Bottom of the lowest band, from local energies, in a simple cubic lattice with space group P4₃32

A particle in the infinite continuum has H = −∇² + V, where

V = −5 C₁
C₁ = sin 2x sin y + sin 2x cos z + cyclic

Lengths are in units of a/2π and energies of (2πħ/a)²/2m, for a cube of side a. Reciprocal vectors G = (h, j, l) have integer entries, and |G|² = h² + j² + l². Bound the least energy E₀, which is measured from V's mean. “+ cyclic” adds the two images, under x → y → z → x, of all the terms before it in its sum.

Bounds are rounded outwards (lower ones down, upper ones up). Percentages come from the printed numbers.

Term by term V ≥ −(5×6) = −30, and subdividing the cell proves V ≥ v = −21.3. To improve on E₀ ≥ −21.3, write H = (∇ + ∇S)†·(∇ + ∇S) + ε, with S real and periodic. Here ε = V + ∇²S − |∇S|² is the local energy of exp(−S). The first term is nonnegative and annihilates exp(−S), so min ε ≤ E₀ ≤ max ε (Barta).

Build S from C₁. Each symmetrized wave C below has −∇²C = tC, so its coefficient in ∇Cᵢ·∇Cⱼ is that in CᵢCⱼ times (tᵢ + tⱼ − t)/2.

wave | t | size at most
C₁ | 5 | 6
C₂ = sin(x + y) + sin(x − y) + cyclic | 2 | 6
C₃ = sin 2x cos y sin z + cyclic | 6 | 3
C₄ = sin 3x cos y − cos 3x sin z + cyclic | 10 | 6
C₅ = sin 2x sin 2y sin 2z | 12 | 1
C₆ = sin 3x sin 2y cos z − cos 3x sin y sin 2z + cyclic | 14 | 6
C₇ = cos 4x + cos 4y + cos 4z | 16 | 3
C₈ = cos 4x sin y cos z + cyclic | 18 | 3
C₉ = sin(3x + 3y) + sin(3x − 3y) + cyclic | 18 | 6
C₁₀ = cos 4x cos 2y − cos 4x cos 2z + cyclic | 20 | 6

C₁² = 3/2 + (3/4) C₂ + 2 C₃ + (1/2) C₄ + 3 C₅ + C₆ − (1/2) C₇ − C₈ − (1/4) C₉ + (1/4) C₁₀, so |∇C₁|² = 15/2 + 3 C₂ + 4 C₃ − 3 C₅ − 2 C₆ + (3/2) C₇ + 4 C₈ + C₉ − (5/4) C₁₀

For S = s₁C₁, ε has mean −7.5 s₁², and its terms include C₁ times −5 − 5 s₁.

The coefficient −1 would make ∇²S cancel V. Tuned for a term-by-term estimate, S = −0.18 C₁ gives
ε = −0.243 − 4.1 C₁ − 0.0972 C₂ − 0.1296 C₃ + 0.0972 C₅ + 0.0648 C₆ − 0.0486 C₇ − 0.1296 C₈ − 0.0324 C₉ + 0.0405 C₁₀.
The waves add up to at most 27.030 in size, so E₀ ≥ −27.28, which is no better than v.

Tuned for the true minimum, S = −0.45 C₁ gives
ε = −1.51875 − 2.75 C₁ − 0.6075 C₂ − 0.81 C₃ + 0.6075 C₅ + 0.405 C₆ − 0.30375 C₇ − 0.81 C₈ − 0.2025 C₉ + 0.253125 C₁₀.
Subdivision proves −12.00 ≤ ε ≤ 11.7 everywhere.

Since min ε is concave in S, it can be maximized numerically, and then proved by subdivision. The listed waves join S in order of their terms' sizes in the last ε above. The shortfall is measured from the upper end of −9.667 ≤ E₀ ≤ −9.666, which Ritz's method and a Schur complement give in 604 fully symmetric functions (the ground state is positive, so it has that symmetry).

waves in S | rounded coefficient of C₁ | E₀ ≥ | relative shortfall | time
C₁ | −0.45 | −12.00 | 24% | 0.1 s
+ C₂, C₃ | −0.45 | −11.15 | 15% | 1.8 s
+ C₆, C₈, C₁₀ | −0.59 | −10.52 | 8.8% | 0.7 s
+ C₄, C₅, C₇, C₉ | −0.56 | −10.22 | 5.7% | 0.7 s

Add one wave to C₁ and optimize again, for six of the nine others. C₂ with a rounded coefficient of −0.12 gives E₀ ≥ −11.43 (removing 24% of the shortfall), C₃ with −0.19 gives −11.18 (35%), C₆ with 0.038 gives −11.51 (21%), C₈ with −0.079 gives −11.26 (32%), C₉ with −0.033 gives −11.44 (24%) and C₁₀ with 0.025 gives −10.93 (46%).

Second-order perturbation theory gives −5²×(3/2)/5 ≈ −7.500, which is provably too high, by about 22% of |E₀|.